Sums of squares for a spin-½ chain with XXX, XZ and ZX terms

Each site n ∈ ℤ has a spin ½, with Pauli matrices Xₙ, Yₙ, Zₙ, and

H = Σₙ [−XₙXₙ₊₁Xₙ₊₂ − 0.5 (XₙZₙ₊₁ + ZₙXₙ₊₁)].

Bound the ground-state energy per site, e, by writing H as a constant plus squares.

Bounds are rounded outwards (lower ones down, upper ones up). Gaps come from the printed numbers.

Term by term, e ≥ −2. Anticommuting terms do better, with a term shared among its translates where that helps: (−0.25X₁Z₂ − 0.25X₂Z₃)² = 0.125 and (−X₁X₂X₃ − 0.25Z₁X₂ − 0.25Z₂X₃)² = 1.125, so e ≥ −√0.125 − √1.125 ≥ −1.415.

A square A†A has a nonnegative mean, and a Pauli string's lies in [−1, 1]. Write ≃ for equality once summed over translates.
A = 5 − 2X₁Z₂ − 2X₂Z₃ − 4X₁X₂X₃ has A†A = 49 − 20X₁Z₂ − 20X₂Z₃ − 40X₁X₂X₃ ≃ 49 − 40X₁Z₂ − 40X₁X₂X₃.
B = 5 − 2Z₂X₃ − 2Z₃X₄ − 4X₁X₂X₃ has B†B = 49 − 20Z₂X₃ − 20Z₃X₄ − 40X₁X₂X₃ ≃ 49 − 40Z₁X₂ − 40X₁X₂X₃.
The summand of H is then ≃ 0.0125 A†A + 0.0125 B†B − 1.225, so e ≥ −1.225.

A better choice:
C = 5X₂Y₃ + 2Y₂Z₃ + 2iZ₃X₄ + 2iX₁Z₃ − 2iX₂X₃X₄ has C†C = 41 − 20Z₂X₃ − 20Z₃X₄ + 8X₁X₄ − 20X₁X₂X₃ − 20X₂X₃X₄ ≃ 41 − 40Z₁X₂ + 8X₁X₄ − 40X₁X₂X₃.
D = 8 − 3X₁Z₂ − 3X₂Z₃ − 2Z₁X₃ − 7X₁X₂X₃ has D†D = 135 − 48X₁Z₂ − 48X₂Z₃ − 32Z₁X₃ − 112X₁X₂X₃ ≃ 135 − 96X₁Z₂ − 32Z₁X₃ − 112X₁X₂X₃.
E = 2 − 5X₁Z₂ + 5iY₂X₃ + 2iZ₂Y₃ + 4X₁X₂X₃ − 5X₂X₃X₄ has E†E = 99 − 60X₁Z₂ − 20X₂Z₃ + 50Z₂X₄ − 40X₁X₄ − 34X₁X₂X₃ − 20X₂X₃X₄ ≃ 99 − 80X₁Z₂ + 50Z₁X₃ − 40X₁X₄ − 54X₁X₂X₃.
The summand of H is then ≃ 0.0125 C†C + 0.0034 D†D + 0.0022 E†E − 1.1893 + 0.0024 X₁Z₂ − 0.0012 Z₁X₃ − 0.012 X₁X₄ − 0.0004 X₁X₂X₃, so e ≥ −1.1893 − 0.0024 − 0.0012 − 0.012 − 0.0004 = −1.2053.

Matrix-product states of bond dimension χ give e ≤ −1.15797 (χ = 2) and −1.158227 (χ = 4 to 32). From its unrounded means, the best has ⟨C†C⟩ = 1.897, ⟨D†D⟩ = 1.2 and ⟨E†E⟩ = 6.4. With their weights these contribute 0.0237 + 0.0041 + 0.0141 = 0.0419 to its excess of about 0.0471 over −1.2053, and the leftover strings the rest. The best product state found has −1.154267, which puts the correlation energy at about 0.003960. Gaps to −1.158227 below are fractions of that.

A semidefinite program finds the best squares built from all strings, of limited length, in a window of sites, with leftover terms of H bounded by their size:

most factors | most sites spanned | window | strings | e ≥ | gap | time
1 | 1 | 4 | 13 | −2 | 213× | 0.02 s
1 | 1 | 12 | 37 | −2 | 213× | 0.03 s
2 | 2 | 4 | 40 | −1.1649 | 169% | 0.04 s
2 | 2 | 10 | 112 | −1.1601 | 47% | 0.4 s
2 | 3 | 6 | 100 | −1.15848 | 6.4% | 0.3 s
3 | 3 | 4 | 112 | −1.1635 | 133% | 0.2 s
3 | 3 | 6 | 208 | −1.15841 | 4.6% | 3 s
2 | 3 | 10 | 184 | −1.158300 | 1.8% | 3 s

So −1.158300 ≤ e ≤ −1.158227. The lower bound comes from the row (2, 3, 10), by a separate certificate that is not printed. The row (2, 3, 6) falls from −1.15848 to −1.15897 when the squares may not use Xₙ anywhere, −1.15865 without XₙXₙ₊₁, −1.15856 without XₙYₙ₊₁, −1.15856 without YₙXₙ₊₁, −1.15856 without ZₙXₙ₊₁, −1.15856 without XₙZₙ₊₁, −1.15854 without XₙXₙ₊₂ and −1.15854 without Yₙ. Other strings, which it uses no more than these, were not tested.

uncertified mean | best row's optimum | trial state
XₙXₙ₊₁Xₙ₊₂ | 0.857 | 0.857
XₙZₙ₊₁ | 0.302 | 0.301
ZₙXₙ₊₁ | 0.302 | 0.301
ZₙXₙ₊₂ | 0.278 | 0.278
XₙXₙ₊₃ | 0.903 | 0.903